Testing a local energy with a kink for a quartic potential on the line

(a) A particle on the line has H = −d²/dx² + V with V = 2x⁴ − x² + 4|x| (ħ²/2m = 1). E₀ is its lowest energy. It is claimed that ξ = exp(|x|/4 − 5x²/4) has Hξ/ξ ≥ C = 23/10 for x ≠ 0, and hence that E₀ ≥ C. Check the argument and its conclusion.
(b) As in (a), with V = 2x⁴ − x² + 9|x|, ξ = exp(|x|/4 − 13x²/8) and C = 241/80.

Bounds are rounded outwards (lower ones down, upper ones up). Gaps and percentages come from the rounded numbers as printed.

(a) The ground state has no node, so work among even states. By symmetry all formulas are written for x > 0.

With W = −ξ′/ξ = 5x/2 − 1/4 and U = V + W′ − W²,
  W′ = 5/2 and W² = 25x²/4 − 5x/4 + 1/16
  U = 2x⁴ − 29x²/4 + 21x/4 + 39/16
  U − 23/10 = 2x⁴ − 29x²/4 + 21x/4 + 11/80 = x(x − 11/10)²(2x + 22/5) + (1/100)(x − 37/10)² + 3/5000 ≥ 0
so the premise is right. But W jumps from 1/4 to −1/4 at the origin, which adds −(1/2)δ(x) to U. The argument proves only H + (1/2)δ(x) ≥ 23/10.

For real W(x), integrating ‖ψ′ + Wψ‖² by parts gives H = A†A + U, with A = d/dx + W and U = V + W′ − W² (W(0) = 0 leaves no boundary term). As A†A ≥ 0, E₀ ≥ inf U, and a number lies under U if the difference can be written with no negative term. With W = bx² + ax, U = (2 − b²)x⁴ − 2abx³ − (a² + 1)x² + (2b + 4)x + a, and inf U is largest near a = 2.41 and b = −0.634. For W = 12x/5 − 3x²/5,
  W′ = 12/5 − 6x/5 and W² = 9x⁴/25 − 72x³/25 + 144x²/25
  U = 41x⁴/25 + 72x³/25 − 169x²/25 + 14x/5 + 12/5
  U − 12/5 = 41x⁴/25 + 72x³/25 − 169x²/25 + 14x/5 = x(x − 2/3)²(41x/25 + 1343/480) + (363/160)x(x − 82/99)² ≥ 0
so E₀ ≥ 12/5 = 2.4. That exceeds C, so the conclusion happens to be true.

Upper bound. The mean energy of any trial state is at least E₀. The state ψ = e^(−a²x²/2) has ⟨xⁿ⁺²⟩/⟨xⁿ⟩ = (n + 1)/(2a²) and ⟨x⟩ = 1/(√π·a), and kinetic energy a²/2. So ⟨H⟩ = a²/2 + 3/(2a⁴) − 1/(2a²) + 4/(√π·a), which has a minimum near a = 1.50, and a = 3/2 gives E₀ ≤ 9/8 + 8/27 − 2/9 + 8/(3√π) < 2.7036.

So 2.4000 ≤ E₀ ≤ 2.7036, a gap of 11% of the zero-point energy. Numerically (uncertified) E₀ ≈ 2.70076. On the same scale the lower bound misses it by 11%, and the upper by 0.11%. C = 2.3 lies below the numerical E₀ by 15% of that scale.

(b) With W = −ξ′/ξ = 13x/4 − 1/4 and U = V + W′ − W²,
  W′ = 13/4 and W² = 169x²/16 − 13x/8 + 1/16
  U = 2x⁴ − 185x²/16 + 85x/8 + 51/16
  U − 241/80 = 2x⁴ − 185x²/16 + 85x/8 + 7/40 = (x − 7/5)²(2x² + 28x/5 + 149/2800) + (101/700)(x − 7/10)² ≥ 0
so the premise is right. But W jumps from 1/4 to −1/4 at the origin, which adds −(1/2)δ(x) to U. The argument proves only H + (1/2)δ(x) ≥ 241/80.

With W = ax, U = 2x⁴ − (a² + 1)x² + 9x + a, and inf U is largest near a = 3.05. For W = 76x/25,
  W′ = 76/25 and W² = 5776x²/625
  U = 2x⁴ − 6401x²/625 + 9x + 76/25
  U − 76/25 = 2x⁴ − 6401x²/625 + 9x = x(x − 4/3)²(2x + 13/3) + x(x − 9/8)² + 21x²/2500 + 53x/1728 ≥ 0
so E₀ ≥ 76/25 = 3.04. That exceeds C, so the conclusion happens to be true.

Upper bound. The state ψ = e^(−a²x²/2) has ⟨xⁿ⁺²⟩/⟨xⁿ⟩ = (n + 1)/(2a²) and ⟨x⟩ = 1/(√π·a), and kinetic energy a²/2. So ⟨H⟩ = a²/2 + 3/(2a⁴) − 1/(2a²) + 9/(√π·a), which has a minimum near a = 1.77, and a = 7/4 gives E₀ ≤ 49/32 + 384/2401 − 8/49 + 36/(7√π) < 4.430.

So 3.040 ≤ E₀ ≤ 4.430, a gap of 31% of the zero-point energy. Numerically (uncertified) E₀ ≈ 4.4191. On the same scale the lower bound misses it by 31%, and the upper by 0.25%. C = 3.0125 lies below the numerical E₀ by 32% of that scale.